From DQG towards DQG+T1+T2, one inequality at a time: GaCl at 2.7 Å, (8e, 7o)

The bond is stretched from 2.22 to 2.7 Å. H is the Coulomb Hamiltonian of 8 electrons in the 7 natural orbitals of a ¹A₁ CASSCF/cc-pVDZ solution, with 20 inner orbitals (11 a₁, 1 a₂, 4 b₁, 4 b₂) kept full. This finite model is defined by its integrals in double precision, and its lower bounds say nothing about the continuum.

Orbitals (C2v labels; main atomic weights):
1 (b₁), 2 (b₂): Cl 3pπ
3 (a₁): σ; Cl 3p 79%, Ga 4p 12%
4 (a₁): Ga 4sσ
5 (b₁), 6 (b₂): Ga 4pπ
7 (a₁): σ*; Ga 4p 67%, Cl 3p 14%, non-valence 13%

The determinant Φ with occupations |2222000⟩ lies at −2382.7688 hartree. E is H's lowest singlet eigenvalue, in millihartree (mEh) from there, and −E will be called the correlation energy. Starting from the DQG lower bound, how much does each short violated inequality of type T1 or T2 buy?

Energy bounds are rounded outwards (lower ones down, upper ones up). The gaps and percentages that follow come from the printed numbers.

⟨H⟩ is linear in the one- and two-electron density matrices (the moments), so its minimum under conditions that every state obeys is a lower bound, here certified in interval arithmetic. The minimizing moments are called the optimum. With annihilators a, occupations n = a†a and their total N, ⟨B†B⟩ ≥ 0 for any linear combination B of monomials aa (D), a†a† (Q) or a†a (G). For aaa (T1) or a†aa (T2), the three-electron terms cancel in ⟨B†B + BB†⟩ ≥ 0. The moments are spin-invariant, and obey the sum rules ⟨X(N − 8)⟩ = ⟨XS_z⟩ = 0 for X = 1 or a†a.

Full CI (142 ¹A₁ functions) gives a state Ψ with the leading weights |2222000⟩ 0.943, |2220200⟩ 0.019, |2220020⟩ 0.019, |2202002⟩ 0.0078, |1212101⟩ 0.0023, |2112011⟩ 0.0023 and occupations 1.996, 1.996, 1.977, 1.916, 0.044, 0.044, 0.029. Ψ proves E ≤ −40.9276 and is numerically exact, so a lower bound's gap to that is its own slack. DQG gives E ≥ −44.15, a gap of 7.9% of the correlation energy, and DQG+T1+T2 gives E ≥ −40.9569 (0.072%, in 1.4 s). Each step below finds a few monomials that expose a violation in the last optimum, imposes the condition on all their combinations (a small block of its matrix), and minimizes again. Progress is given as a share of the way from DQG to DQG+T1+T2. Moments are uncertified, and those of the DQG optimum include the occupations 1.993, 1.993, 1.973, 1.903, 0.052, 0.052, 0.033.

Step 1. The optimum violates T2 on orbitals 3 [σ], 4 [Ga 4sσ] and 7 [σ*]. Take B₁ = a†₇↓a₇↑a₄↑ and B₂ = a†₇↓a₇↑a₃↑ (braces are anticommutators).
rounded mean of | Ψ | DQG
{B₁†, B₁} = n₄↑n₇↑(1−n₇↓) + (1−n₄↑)(1−n₇↑)n₇↓ = n₇↓ + n₄↑n₇↑ − n₄↑n₇↓ − n₇↑n₇↓ | 0.0025 | 0.0011
{B₂†, B₂} = n₃↑n₇↑(1−n₇↓) + (1−n₃↑)(1−n₇↑)n₇↓ | 0.0009 | 0.0004
{B₁†, B₂} = [n₇↑(1−n₇↓) − (1−n₇↑)n₇↓]a†₄↑a₃↑ = (n₇↑ − n₇↓)a†₄↑a₃↑ | 0.0014 | 0.0026
In the last column the cross term's size exceeds the Cauchy–Schwarz limit √(0.0011×0.0004) = 0.0007. For B = B₁ − B₂, ⟨B†B + BB†⟩ = 0.0011 + 0.0004 − 2×0.0026 = −0.0037, against 0.0006 in Ψ. Then E ≥ −43.76, up by 0.39, and 12% of the way.

Step 2. The optimum violates T2 on orbitals 3 [σ], 5 [Ga 4pπ] and 7 [σ*]. Take B₁ = a†₇↓a₅↑a₃↑ and B₂ = a†₅↓a₇↑a₃↑.
rounded mean of | Ψ | after step 1
{B₁†, B₁} = n₃↑n₅↑(1−n₇↓) + (1−n₃↑)(1−n₅↑)n₇↓ = n₇↓ + n₃↑n₅↑ − n₃↑n₇↓ − n₅↑n₇↓ | 0.0285 | 0.0286
{B₂†, B₂} = n₃↑(1−n₅↓)n₇↑ + (1−n₃↑)n₅↓(1−n₇↑) | 0.0030 | 0.0020
{B₁†, B₂} = −[n₃↑ + (1−n₃↑)]a†₅↑a†₅↓a₇↓a₇↑ = −a†₅↑a†₅↓a₇↓a₇↑ | −0.0057 | −0.0098
In the last column the cross term's size exceeds the Cauchy–Schwarz limit √(0.0286×0.0020) = 0.0076. For B = B₁ + 3B₂, ⟨B†B + BB†⟩ = 0.0286 + 9×0.0020 − 6×0.0098 = −0.0122, against 0.0213 in Ψ. Then E ≥ −43.75, up by 0.01, and 13% of the way.

Step 3. The optimum violates T2 on orbitals 3 [σ], 6 [Ga 4pπ] and 7 [σ*]. Take B₁ = a†₇↓a₆↑a₃↑ and B₂ = a†₆↓a₇↑a₃↑.
rounded mean of | Ψ | after step 2
{B₁†, B₁} = n₃↑n₆↑(1−n₇↓) + (1−n₃↑)(1−n₆↑)n₇↓ = n₇↓ + n₃↑n₆↑ − n₃↑n₇↓ − n₆↑n₇↓ | 0.0285 | 0.0277
{B₂†, B₂} = n₃↑(1−n₆↓)n₇↑ + (1−n₃↑)n₆↓(1−n₇↑) | 0.0030 | 0.0013
{B₁†, B₂} = −[n₃↑ + (1−n₃↑)]a†₆↑a†₆↓a₇↓a₇↑ = −a†₆↑a†₆↓a₇↓a₇↑ | −0.0057 | −0.0099
In the last column the cross term's size exceeds the Cauchy–Schwarz limit √(0.0277×0.0013) = 0.0060. For B = B₁ + 2B₂, ⟨B†B + BB†⟩ = 0.0277 + 4×0.0013 − 4×0.0099 = −0.0067, against 0.0177 in Ψ. Then E ≥ −43.71, up by 0.04, and 14% of the way.

Step 4. The optimum violates T1 on orbitals 4 [Ga 4sσ], 5, 6 [Ga 4pπ] and 7 [σ*]. Take B₁ = a₇↓a₇↑a₅↑, B₂ = a₆↓a₆↑a₅↑ and B₃ = a₅↑a₄↓a₄↑.
rounded mean of | Ψ | after step 3
{B₁†, B₁} = n₅↑n₇↑n₇↓ + (1−n₅↑)(1−n₇↑)(1−n₇↓) = 1 − n₅↑ − n₇↑ − n₇↓ + n₅↑n₇↑ + n₅↑n₇↓ + n₇↑n₇↓ | 0.9628 | 0.9636
{B₂†, B₂} = n₅↑n₆↑n₆↓ + (1−n₅↑)(1−n₆↑)(1−n₆↓) | 0.9545 | 0.9512
{B₃†, B₃} = n₄↑n₄↓n₅↑ + (1−n₄↑)(1−n₄↓)(1−n₅↑) | 0.0228 | 0.0236
{B₁†, B₂} = [n₅↑ + (1−n₅↑)]a†₇↑a†₇↓a₆↓a₆↑ = a†₇↑a†₇↓a₆↓a₆↑ | 0.0057 | 0.0088
{B₁†, B₃} = [n₅↑ + (1−n₅↑)]a†₇↑a†₇↓a₄↓a₄↑ = a†₇↑a†₇↓a₄↓a₄↑ | −0.0402 | −0.0554
{B₂†, B₃} = [n₅↑ + (1−n₅↑)]a†₆↑a†₆↓a₄↓a₄↑ = a†₆↑a†₆↓a₄↓a₄↑ | −0.1363 | −0.1455
For B = B₁ + 2B₂ + 13B₃, the last column gives ⟨B†B + BB†⟩ = 0.9636 + 4×0.9512 + 169×0.0236 + 4×0.0088 − 26×0.0554 − 52×0.1455 = −0.2144, against 0.5240 in Ψ. Then E ≥ −43.67, up by 0.04, and 15% of the way.

Step 5. The optimum violates T1 on orbitals 4 [Ga 4sσ], 5, 6 [Ga 4pπ] and 7 [σ*]. Take B₁ = a₇↓a₇↑a₆↑, B₂ = a₆↑a₅↓a₅↑ and B₃ = a₆↑a₄↓a₄↑.
rounded mean of | Ψ | after step 4
{B₁†, B₁} = n₆↑n₇↑n₇↓ + (1−n₆↑)(1−n₇↑)(1−n₇↓) = 1 − n₆↑ − n₇↑ − n₇↓ + n₆↑n₇↑ + n₆↑n₇↓ + n₇↑n₇↓ | 0.9628 | 0.9651
{B₂†, B₂} = n₅↑n₅↓n₆↑ + (1−n₅↑)(1−n₅↓)(1−n₆↑) | 0.9545 | 0.9501
{B₃†, B₃} = n₄↑n₄↓n₆↑ + (1−n₄↑)(1−n₄↓)(1−n₆↑) | 0.0228 | 0.0230
{B₁†, B₂} = [n₆↑ + (1−n₆↑)]a†₇↑a†₇↓a₅↓a₅↑ = a†₇↑a†₇↓a₅↓a₅↑ | 0.0057 | 0.0088
{B₁†, B₃} = [n₆↑ + (1−n₆↑)]a†₇↑a†₇↓a₄↓a₄↑ = a†₇↑a†₇↓a₄↓a₄↑ | −0.0402 | −0.0546
{B₂†, B₃} = [n₆↑ + (1−n₆↑)]a†₅↑a†₅↓a₄↓a₄↑ = a†₅↑a†₅↓a₄↓a₄↑ | −0.1363 | −0.1448
For B = B₁ + 2B₂ + 13B₃, the last column gives ⟨B†B + BB†⟩ = 0.9651 + 4×0.9501 + 169×0.0230 + 4×0.0088 − 26×0.0546 − 52×0.1448 = −0.2615, against 0.5240 in Ψ. Then E ≥ −43.59, up by 0.08, and 18% of the way.

Step 6. The optimum violates T2 on orbitals 3 [σ] and 4 [Ga 4sσ]. Take B₁ = a†₃↓a₄↑a₃↑ and B₂ = a†₄↓a₄↑a₃↑.
rounded mean of | Ψ | after step 5
{B₁†, B₁} = n₃↑(1−n₃↓)n₄↑ + (1−n₃↑)n₃↓(1−n₄↑) = n₃↓ − n₃↑n₃↓ + n₃↑n₄↑ − n₃↓n₄↑ | 0.0025 | 0.0023
{B₂†, B₂} = n₃↑n₄↑(1−n₄↓) + (1−n₃↑)(1−n₄↑)n₄↓ | 0.0008 | 0.0006
{B₁†, B₂} = −[n₃↑n₄↑ − (1−n₃↑)(1−n₄↑)]a†₄↓a₃↓ = (1 − n₃↑ − n₄↑)a†₄↓a₃↓ | −0.0013 | −0.0021
In the last column the cross term's size exceeds the Cauchy–Schwarz limit √(0.0023×0.0006) = 0.0012. For B = B₁ + B₂, ⟨B†B + BB†⟩ = 0.0023 + 0.0006 − 2×0.0021 = −0.0013, against 0.0007 in Ψ. Then E ≥ −43.51, up by 0.08, and 20% of the way.

Step 7. The optimum violates T1 on orbitals 3 [σ], 4 [Ga 4sσ], 5, 6 [Ga 4pπ] and 7 [σ*]. Take B₁ = a₇↑a₅↓a₅↑, B₂ = a₇↑a₆↓a₆↑, B₃ = a₇↑a₄↓a₄↑ and B₄ = a₇↑a₃↓a₃↑.
rounded mean of | Ψ | after step 6
{B₁†, B₁} = n₅↑n₅↓n₇↑ + (1−n₅↑)(1−n₅↓)(1−n₇↑) = 1 − n₅↑ − n₅↓ − n₇↑ + n₅↑n₅↓ + n₅↑n₇↑ + n₅↓n₇↑ | 0.9641 | 0.9659
{B₂†, B₂} = n₆↑n₆↓n₇↑ + (1−n₆↑)(1−n₆↓)(1−n₇↑) | 0.9641 | 0.9659
{B₃†, B₃} = n₄↑n₄↓n₇↑ + (1−n₄↑)(1−n₄↓)(1−n₇↑) | 0.0492 | 0.0426
{B₄†, B₄} = n₃↑n₃↓n₇↑ + (1−n₃↑)(1−n₃↓)(1−n₇↑) | 0.0027 | 0.0030
{B₁†, B₂} = [n₇↑ + (1−n₇↑)]a†₅↑a†₅↓a₆↓a₆↑ = a†₅↑a†₅↓a₆↓a₆↑ | 0.0198 | 0.0214
{B₁†, B₃} = [n₇↑ + (1−n₇↑)]a†₅↑a†₅↓a₄↓a₄↑ = a†₅↑a†₅↓a₄↓a₄↑ | −0.1363 | −0.1423
{B₁†, B₄} = [n₇↑ + (1−n₇↑)]a†₅↑a†₅↓a₃↓a₃↑ = a†₅↑a†₅↓a₃↓a₃↑ | −0.0031 | −0.0017
{B₂†, B₃} = [n₇↑ + (1−n₇↑)]a†₆↑a†₆↓a₄↓a₄↑ = a†₆↑a†₆↓a₄↓a₄↑ | −0.1363 | −0.1423
{B₂†, B₄} = [n₇↑ + (1−n₇↑)]a†₆↑a†₆↓a₃↓a₃↑ = a†₆↑a†₆↓a₃↓a₃↑ | −0.0031 | −0.0017
{B₃†, B₄} = [n₇↑ + (1−n₇↑)]a†₄↑a†₄↓a₃↓a₃↑ = a†₄↑a†₄↓a₃↓a₃↑ | 0.0043 | 0.0058
For B = B₁ + B₂ + 6B₃ − 5B₄, the last column gives ⟨B†B + BB†⟩ = 0.9659 + 0.9659 + 36×0.0426 + 25×0.0030 + 2×0.0214 − 12×0.1423 + 10×0.0017 − 12×0.1423 + 10×0.0017 − 60×0.0058 = −0.1460, against 0.3393 in Ψ. Then E ≥ −43.39, up by 0.12, and 24% of the way.

Step 8. The optimum violates T1 on orbitals 3 [σ], 4 [Ga 4sσ] and 7 [σ*]. Take B₁ = a₇↑a₃↓a₃↑ and B₂ = a₇↑a₄↑a₃↓.
rounded mean of | Ψ | after step 7
{B₁†, B₁} = n₃↑n₃↓n₇↑ + (1−n₃↑)(1−n₃↓)(1−n₇↑) = 1 − n₃↑ − n₃↓ − n₇↑ + n₃↑n₃↓ + n₃↑n₇↑ + n₃↓n₇↑ | 0.0027 | 0.0032
{B₂†, B₂} = n₃↓n₄↑n₇↑ + (1−n₃↓)(1−n₄↑)(1−n₇↑) | 0.0033 | 0.0023
{B₁†, B₂} = −[n₃↓n₇↑ − (1−n₃↓)(1−n₇↑)]a†₃↑a₄↑ = (1 − n₃↓ − n₇↑)a†₃↑a₄↑ | −0.0021 | −0.0035
In the last column the cross term's size exceeds the Cauchy–Schwarz limit √(0.0032×0.0023) = 0.0027. For B = B₁ + B₂, ⟨B†B + BB†⟩ = 0.0032 + 0.0023 − 2×0.0035 = −0.0015, against 0.0018 in Ψ. Then E ≥ −43.36, up by 0.03, and 25% of the way.

Some later steps, taken in the same way:
step | type | the block's lowest eigenvalue | E ≥ | of the way | gap over −E
10 | T2 | −0.00082 | −43.34 | 25% | 5.9%
15 | T2 | −0.00065 | −43.24 | 28% | 5.6%
20 | T2 | −0.00028 | −43.16 | 31% | 5.5%
30 | T2 | −0.00032 | −42.93 | 38% | 4.9%
40 | T2 | −0.00043 | −42.81 | 42% | 4.6%

At step 10, withdrawing the block of step 1, 2, 3, 4, 5, 6, 7 or 8 would cost 0.19, under 0.01, under 0.01, 0.15, 0.15, 0.11, 0.15 or 0.03 mEh. After step 40, the whole matrices still have an eigenvalue of −0.0027 in T1 and −0.0044 in T2.